22 free fermions in a floor plan of seven rectangles

· · A ·
· B C D
E F G ·

The lettered columns are 1, 3, 3 and 3 wide, and the rows, from the top, 2, 1 and 2 high. Spinless fermions fill the lowest 22 levels λₙ of the continuum −∇² in their union, which has hard walls. Bound each level and the total energy. Do these levels obey Pólya's conjecture?

Bounds are rounded outwards (lower ones down, upper ones up), and the levels' ratios to Pólya's bound are rounded down. Gaps and percentages come from the printed bounds.

With area 29, the Li–Yau bound on the sum is 2π×22²/29 ≥ 104.8. Cutting the region into rectangles, and freeing each side that isn't entirely wall, lowers every level. A rectangle's levels are π² times the sum of (half-waves/length)² along x and y:

piece | size | hard on | levels/π²
A | 3×2 | left, right, top | (1/3)² + (1/4)² = 25/144; (2/3)² + (1/4)² = 73/144; (1/3)² + (3/4)² = 97/144; (2/3)² + (3/4)² = 145/144; too high: 1 + (1/4)² = 17/16
BF | 3×3 | bottom, top | 0 + (1/3)² = 1/9; (1/3)² + (1/3)² = 2/9; 0 + (2/3)² = 4/9; (1/3)² + (2/3)² = 5/9; (2/3)² + (1/3)² = 5/9; (2/3)² + (2/3)² = 8/9; 0 + 1 = 1; too high: (1/3)² + 1 = 10/9
CG | 3×3 | bottom | 0 + (1/6)² = 1/36; (1/3)² + (1/6)² = 5/36; 0 + (1/2)² = 1/4; (1/3)² + (1/2)² = 13/36; (2/3)² + (1/6)² = 17/36; 0 + (5/6)² = 25/36; (2/3)² + (1/2)² = 25/36; (1/3)² + (5/6)² = 29/36; 1 + (1/6)² = 37/36; too high: (2/3)² + (5/6)² = 41/36
D | 3×1 | right, bottom, top | (1/6)² + 1 = 37/36; too high: (1/2)² + 1 = 5/4
E | 1×2 | left, bottom, top | (1/2)² + (1/2)² = 1/2; too high: (1/2)² + 1 = 5/4

Hard partitions raise every level:

piece | size | levels/π²
ACG | 3×5 | (1/3)² + (1/5)² = 34/225; (1/3)² + (2/5)² = 61/225; (1/3)² + (3/5)² = 106/225; (2/3)² + (1/5)² = 109/225; (2/3)² + (2/5)² = 136/225; (1/3)² + (4/5)² = 169/225; (2/3)² + (3/5)² = 181/225; 1 + (1/5)² = 26/25; (2/3)² + (4/5)² = 244/225; (1/3)² + 1 = 10/9; 1 + (2/5)² = 29/25; 1 + (3/5)² = 34/25; (2/3)² + 1 = 13/9; too high: (1/3)² + (6/5)² = 349/225
BF | 3×3 | (1/3)² + (1/3)² = 2/9; (1/3)² + (2/3)² = 5/9; (2/3)² + (1/3)² = 5/9; (2/3)² + (2/3)² = 8/9; (1/3)² + 1 = 10/9; 1 + (1/3)² = 10/9; (2/3)² + 1 = 13/9; 1 + (2/3)² = 13/9; too high: (1/3)² + (4/3)² = 17/9
D | 3×1 | (1/3)² + 1 = 10/9; (2/3)² + 1 = 13/9; too high: 1 + 1 = 2
E | 1×2 | 1 + (1/2)² = 5/4; too high: 1 + 1 = 2

Crouzeix–Raviart levels μₙ on triangles of diameter at most h give 1/λₙ ≤ 1/μₙ + (0.1893h)² (Liu). This proves λ₂₄ ≥ 13.7, which lets the Lehmann–Goerisch method turn 23 piecewise polynomial Ritz functions into lower bounds. Level by level, there are four lower bounds and two upper ones:

n | ≥ cut | ≥ enclosing 10×5 box | ≥ Liu | ≥ Lehmann | ≤ Ritz | ≤ partitioned
1 | 0.27 | 0.49 | 1.07 | 1.07507 | 1.07508 | 1.50
2 | 1.09 | 0.78 | 1.70 | 1.71565 | 1.71566 | 2.20
3 | 1.37 | 1.28 | 2.44 | 2.45229 | 2.45230 | 2.68
4 | 1.71 | 1.67 | 3.10 | 3.12517 | 3.12519 | 4.65
5 | 2.19 | 1.97 | 4.18 | 4.21756 | 4.21758 | 4.79
6 | 2.46 | 1.97 | 4.26 | 4.29050 | 4.29051 | 5.49
7 | 3.56 | 2.46 | 4.88 | 4.90897 | 4.90899 | 5.49
8 | 4.38 | 2.86 | 5.49 | 5.52698 | 5.52700 | 5.97
9 | 4.66 | 3.15 | 6.04 | 6.08404 | 6.08405 | 7.42
10 | 4.93 | 3.65 | 6.67 | 6.72906 | 6.72908 | 7.94
11 | 5.00 | 3.94 | 7.29 | 7.35077 | 7.35079 | 8.78
12 | 5.48 | 3.94 | 7.93 | 8.02070 | 8.02075 | 10.27
13 | 5.48 | 4.04 | 8.01 | 8.08697 | 8.08701 | 10.71
14 | 6.64 | 4.44 | 9.46 | 9.58188 | 9.58198 | 10.97
15 | 6.85 | 5.13 | 9.72 | 9.83200 | 9.83207 | 10.97
16 | 6.85 | 5.13 | 10.46 | 10.58668 | 10.58678 | 10.97
17 | 7.95 | 5.23 | 10.50 | 10.62361 | 10.62370 | 10.97
18 | 8.77 | 6.02 | 10.70 | 10.82260 | 10.82265 | 11.45
19 | 9.86 | 6.41 | 10.88 | 11.00183 | 11.00192 | 12.34
20 | 9.93 | 6.41 | 11.51 | 11.64663 | 11.64674 | 13.43
21 | 10.14 | 6.71 | 11.89 | 12.03477 | 12.03498 | 14.26
22 | 10.14 | 6.71 | 12.35 | 12.51707 | 12.51744 | 14.26

Below, bracketing sums the cut and partitioned columns, and the finer Liu row and the last row sum theirs. The other rows are separate runs. Rows with a polynomial degree use Lehmann–Goerisch and Ritz, on meshes that are plain or graded towards the re-entrant corners. Liu's totals are compared with the last upper bound.

method | size | total ≥ | total ≤ | gap/upper | time
bracketing | 5 and 4 pieces | 119 | 188 | 37% | –
Liu, h = 0.56 | 756 edges | 141.5 | – | 13% | 0.1 s
Liu, h = 0.14 | 12528 edges | 160.5 | – | 1.1% | 2.8 s
degree 2 | 229 functions | 131 | 168 | 22% | 20 ms
degree 3 | 541 functions | 159.8 | 162.7 | 1.8% | 40 ms
degree 3, graded | 985 functions | 161.3 | 162.5 | 0.74% | 60 ms
degree 5, graded | 4081 functions | 162.2308 | 162.2323 | 0.00092% | 0.3 s

Pólya's λₙ ≥ 4πn/29 holds for all 22: in order, the levels are at least 2.48, 1.97, 1.88, 1.80, 1.94, 1.65, 1.61, 1.59, 1.56, 1.55, 1.54, 1.54, 1.43, 1.57, 1.51, 1.52, 1.44, 1.38, 1.33, 1.34, 1.32, 1.31 times as high. Summed, it would give 109.6, or 68% of the last upper bound.